Which excitation classes a density-matrix bound needs: propadienone (H₂CCCO), (8e, 8o)

The model geometry is planar Cs, with these bond lengths in Å: C1–C2 1.31; C2–C3 1.27; C3–O 1.17; C1–H1 1.08; C1–H2 1.08. Angles: C3–C2–C1 160°, O–C3–C2 169°, H1–C1–C2 121°, H2–C1–C2 123°. Dihedrals: O–C3–C2–C1 180°, C3–C2–C1–H1 180°. H is the Coulomb Hamiltonian of 8 electrons in the 8 natural orbitals of a ¹A′ CASSCF/cc-pVDZ solution, with 10 inner orbitals (10 a′) kept full. This finite model is defined by its integrals in double precision, and its lower bounds say nothing about the continuum.

Orbitals (Cs labels; main atomic weights):
1 (a′): σ(C1–H2); C1 2p 43%, H2 1s 41%
2 (a″): π(C2–C3, C3–O); O 2p 44%, C3 2p 38%
3 (a′): mixed; C2 2p 56%, C3 2p 26%
4 (a″): π(C1–C2); C1 2p 40%, C2 2p 36%
5 (a″): π*(C1–C2, C3–O); C1 2p 45%, C3 2p 20%, O 2p 18%
6 (a′): in-plane π*(C2–C3, C3–O); C3 2p 49%, C2 2p 32%
7 (a″): π*(C–C, C–O); C3 2p 40%, C2 2p 33%
8 (a′): σ*(C1–H2); H2 1s 53%, C1 2p 26%

The determinant Φ with occupations |22220000⟩ lies at −189.5472 hartree. E is H's lowest singlet eigenvalue, in millihartree (mEh) from there, and −E will be called the correlation energy. If operators are sorted by whether each index is filled or empty in Φ, which classes tighten the lower bound?

Energy bounds are rounded outwards (lower ones down, upper ones up). The gaps and percentages that follow come from the printed numbers.

⟨H⟩ is linear in the one- and two-electron density matrices (the moments), so its minimum under conditions that every state obeys is a lower bound, here certified in interval arithmetic. The minimizing moments are called the optimum. With annihilators a, occupations n = a†a and their total N, ⟨B†B⟩ ≥ 0 for any linear combination B of monomials aa (D), a†a† (Q) or a†a (G). For aaa (T1) or a†aa (T2), the three-electron terms cancel in ⟨B†B + BB†⟩ ≥ 0. The moments are spin-invariant, and obey the sum rules ⟨X(N − 8)⟩ = ⟨XS_z⟩ = 0 for X = 1 or a†a.

Full CI (900 ¹A′ functions) gives a state Ψ with the leading weights |22220000⟩ 0.885, |22202000⟩ 0.036, |22020200⟩ 0.022, |21211010⟩ 0.015, |02220002⟩ 0.0066, |20222000⟩ 0.0059 and occupations 1.980, 1.951, 1.941, 1.889, 0.118, 0.059, 0.042, 0.019. Ψ proves E ≤ −110.772 and is numerically exact, so a lower bound's gap to that is its own slack. DQG gives E ≥ −126.58 in 0.3 s, a gap of 15.808 mEh, or 14% of the correlation energy.

Write o for an annihilator on the filled orbitals 1, 2, 3 and 4, and v for one on the empty 5, 6, 7 and 8. The column Φ has ⟨B†B⟩, or ⟨B†B + BB†⟩, in Φ for a monomial B on distinct spin orbitals. Moments are uncertified. Barring one class of monomials from the B of DQG gives:
class | monomials | Φ | E ≥ without it | factor on the gap
oo (D) | C(8,2) = 28 | 1 | −129.75 | ×1.20
ov (D) | 8×8 = 64 | 0 | −129.51 | ×1.19
vv (D) | C(8,2) = 28 | 0 | −129.73 | ×1.20
o†o† (Q) | C(8,2) = 28 | 0 | −130.45 | ×1.24
o†v† (Q) | 8×8 = 64 | 0 | −128.75 | ×1.14
v†v† (Q) | C(8,2) = 28 | 1 | −130.39 | ×1.24
o†o (G) | 8×8 = 64 | 0 | −498 | ×24.5
o†v (G) | 8×8 = 64 | 0 | −469 | ×22.7
v†o (G) | 8×8 = 64 | 1 | −359 | ×15.7
v†v (G) | 8×8 = 64 | 0 | −548 | ×27.7

Without oo, the optimum violates D, for example on orbitals 3 [mixed], 6 [in-plane π*(C2–C3, C3–O)] and 7 [π*(C–C, C–O)]. Take B₁ = a₃↓a₃↑, B₂ = a₆↓a₆↑ and B₃ = a₇↓a₇↑.
rounded mean of | Ψ | optimum
B₁†B₁ = n₃↑n₃↓ | 0.966 | 0.956
B₂†B₂ = n₆↑n₆↓ | 0.025 | 0.025
B₃†B₃ = n₇↑n₇↓ | 0.007 | 0.010
B₁†B₂ = a†₃↑a†₃↓a₆↓a₆↑ | −0.153 | −0.158
B₁†B₃ = a†₃↑a†₃↓a₇↓a₇↑ | −0.010 | −0.055
B₂†B₃ = a†₆↑a†₆↓a₇↓a₇↑ | 0.002 | −0.005
For B = B₁ + 4B₂ + 3B₃, the last column gives ⟨B†B⟩ = 0.956 + 16×0.025 + 9×0.010 − 8×0.158 − 6×0.055 − 24×0.005 = −0.268, against 0.193 in Ψ.

Without o†o†, the optimum violates Q, for example on orbitals 1 [σ(C1–H2)], 4 [π(C1–C2)] and 5 [π*(C1–C2, C3–O)]. Take B₁ = a†₅↑a†₅↓, B₂ = a†₄↑a†₄↓ and B₃ = a†₁↑a†₁↓.
rounded mean of | Ψ | optimum
B₁†B₁ = (1−n₅↑)(1−n₅↓) = 1 − n₅↑ − n₅↓ + n₅↑n₅↓ | 0.927 | 0.909
B₂†B₂ = (1−n₄↑)(1−n₄↓) = 1 − n₄↑ − n₄↓ + n₄↑n₄↓ | 0.043 | 0.041
B₃†B₃ = (1−n₁↑)(1−n₁↓) = 1 − n₁↑ − n₁↓ + n₁↑n₁↓ | 0.008 | 0.011
B₁†B₂ = a₅↓a₅↑a†₄↑a†₄↓ = a†₄↑a†₄↓a₅↓a₅↑ | −0.187 | −0.204
B₁†B₃ = a₅↓a₅↑a†₁↑a†₁↓ = a†₁↑a†₁↓a₅↓a₅↑ | −0.011 | −0.061
B₂†B₃ = a₄↓a₄↑a†₁↑a†₁↓ = a†₁↑a†₁↓a₄↓a₄↑ | 0.003 | −0.003
For B = B₁ + 3B₂ + 2B₃, the last column gives ⟨B†B⟩ = 0.909 + 9×0.041 + 4×0.011 − 6×0.204 − 4×0.061 − 12×0.003 = −0.182, against 0.216 in Ψ.

Without v†v, the optimum violates G, for example on orbitals 4 [π(C1–C2)], 5 [π*(C1–C2, C3–O)] and 6 [in-plane π*(C2–C3, C3–O)]. Take B₁ = a†₄↑a₆↓ and B₂ = a†₅↑a₆↓.
rounded mean of | Ψ | optimum
B₁†B₁ = (1−n₄↑)n₆↓ = n₆↓ − n₄↑n₆↓ | 0.003 | 0.117
B₂†B₂ = (1−n₅↑)n₆↓ = n₆↓ − n₅↑n₆↓ | 0.027 | 0.074
B₁†B₂ = −n₆↓a†₅↑a₄↑ | 0.001 | 0.248
In the last column the cross term's size exceeds the Cauchy–Schwarz limit √(0.117×0.074) = 0.093. For B = B₁ − B₂, ⟨B†B⟩ = 0.117 + 0.074 − 2×0.248 = −0.305, against 0.028 in Ψ.

Now add one three-index class to DQG. An eigenvalue is the least value of a condition's mean square over B with coefficients of norm 1, here at the DQG optimum (– if above −10⁻⁵).
class | monomials | Φ | eigenvalue | E ≥ | gap closed
ooo (T1) | C(8,3) = 56 | 1 | – | −126.58 | 0%
oov (T1) | C(8,2)×8 = 224 | 0 | −0.0093 | −122.52 | 26%
ovv (T1) | 8×C(8,2) = 224 | 0 | −0.0074 | −122.80 | 24%
vvv (T1) | C(8,3) = 56 | 1 | – | −126.58 | 0%
o†oo (T2) | 8×C(8,2) = 224 | 0 | −0.0020 | −126.48 | 0.6%
o†ov (T2) | 8×8×8 = 512 | 0 | −0.0099 | −123.37 | 20%
o†vv (T2) | 8×C(8,2) = 224 | 1 | – | −126.58 | 0%
v†oo (T2) | 8×C(8,2) = 224 | 1 | – | −126.58 | 0%
v†ov (T2) | 8×8×8 = 512 | 0 | −0.010 | −122.98 | 23%
v†vv (T2) | 8×C(8,2) = 224 | 0 | −0.0030 | −126.45 | 0.8%

Within oov, the DQG optimum violates T1, for example on orbitals 2 [π(C2–C3, C3–O)], 3 [mixed] and 6 [in-plane π*(C2–C3, C3–O)]. For B = a₆↑a₃↑a₂↓ (braces are anticommutators), {B†, B} = n₂↓n₃↑n₆↑ + (1−n₂↓)(1−n₃↑)(1−n₆↑) = 1 − n₂↓ − n₃↑ − n₆↑ + n₂↓n₃↑ + n₂↓n₆↑ + n₃↑n₆↑ has the mean 0.001 in Ψ, but −0.004 in that optimum. Alone, this inequality gives E ≥ −126.42, closing 1.0% of the gap.

Two classes in the same B also bring their cross terms. The best six of the 21 pairs within T1 or T2:
pair | their separate shares | E ≥ | gap closed
oov with ovv | 26% and 24% | −119.37 | 46%
o†oo with v†ov | 0.6% and 23% | −119.88 | 42%
o†ov with v†ov | 20% and 23% | −119.91 | 42%
o†ov with v†vv | 20% and 0.8% | −119.92 | 42%
ooo with ovv | 0% and 24% | −120.24 | 40%
o†vv with v†ov | 0% and 23% | −120.25 | 40%

Across oov and ovv, the DQG optimum violates T1, for example on orbitals 1 [σ(C1–H2)], 2 [π(C2–C3, C3–O)], 3 [mixed], 6 [in-plane π*(C2–C3, C3–O)] and 7 [π*(C–C, C–O)]. Take B₁ = a₇↑a₆↑a₂↓ and B₂ = a₆↑a₃↑a₁↓.
rounded mean of | Ψ | DQG
{B₁†, B₁} = n₂↓n₆↑n₇↑ + (1−n₂↓)(1−n₆↑)(1−n₇↑) = 1 − n₂↓ − n₆↑ − n₇↑ + n₂↓n₆↑ + n₂↓n₇↑ + n₆↑n₇↑ | 0.0125 | 0.0036
{B₂†, B₂} = n₁↓n₃↑n₆↑ + (1−n₁↓)(1−n₃↑)(1−n₆↑) | 0.0009 | 0.0001
{B₁†, B₂} = −[n₆↑ + (1−n₆↑)]a†₂↓a†₇↑a₃↑a₁↓ = −a†₂↓a†₇↑a₃↑a₁↓ | 0.0000 | −0.0015
In the last column the cross term's size exceeds the Cauchy–Schwarz limit √(0.0036×0.0001) = 0.0006. For B = B₁ + 2B₂, ⟨B†B + BB†⟩ = 0.0036 + 4×0.0001 − 4×0.0015 = −0.0020, against 0.0161 in Ψ. Alone, this 2×2 block gains next to nothing.

Across o†oo and v†ov, the DQG optimum violates T2, for example on orbitals 2 [π(C2–C3, C3–O)], 3 [mixed] and 6 [in-plane π*(C2–C3, C3–O)]. Take B₁ = a†₂↓a₃↑a₂↑ and B₂ = a†₆↓a₆↑a₃↑.
rounded mean of | Ψ | DQG
{B₁†, B₁} = n₂↑(1−n₂↓)n₃↑ + (1−n₂↑)n₂↓(1−n₃↑) = n₂↓ − n₂↑n₂↓ + n₂↑n₃↑ − n₂↓n₃↑ | 0.0091 | 0.0025
{B₂†, B₂} = n₃↑n₆↑(1−n₆↓) + (1−n₃↑)(1−n₆↑)n₆↓ | 0.0013 | 0.0000
{B₁†, B₂} = −[n₃↑ + (1−n₃↑)]a†₂↑a†₆↓a₆↑a₂↓ = −a†₂↑a†₆↓a₆↑a₂↓ | −0.0003 | −0.0032
In the last column B₂ has a mean square of about zero, which by Cauchy–Schwarz leaves no room for such a cross term. For B = B₁ + B₂, ⟨B†B + BB†⟩ = 0.0025 + 0.0000 − 2×0.0032 = −0.0039, against 0.0098 in Ψ. Alone, this 2×2 block gives E ≥ −126.53, closing 0.3% of the gap.

From the best pair, classes are added according to the eigenvalue that they expose at the last optimum.
added | eigenvalue | spin-adapted operators | E ≥ | gap over −E | DQG gap closed | seconds
oov, ovv | −0.011 | 176 | −119.37 | 7.8% | 46% | 0.7
vvv | −0.0075 | 200 | −116.82 | 5.5% | 62% | 0.6
ooo | −0.0023 | 224 | −115.63 | 4.4% | 69% | 0.6
o†vv, v†ov | −0.0034 | 504 | −115.17 | 4.0% | 72% | 1.5
o†oo | −0.0028 | 592 | −113.99 | 2.9% | 80% | 2.0
v†vv | −0.0013 | 680 | −113.52 | 2.5% | 83% | 2.8
o†ov | −0.0014 | 872 | −112.340 | 1.4% | 90% | 5.9
v†oo | −0.00031 | 960 | −111.324 | 0.50% | 97% | 5.3

With 18% of the operators, oov and ovv bring 47% of what all of T1 and T2 bring.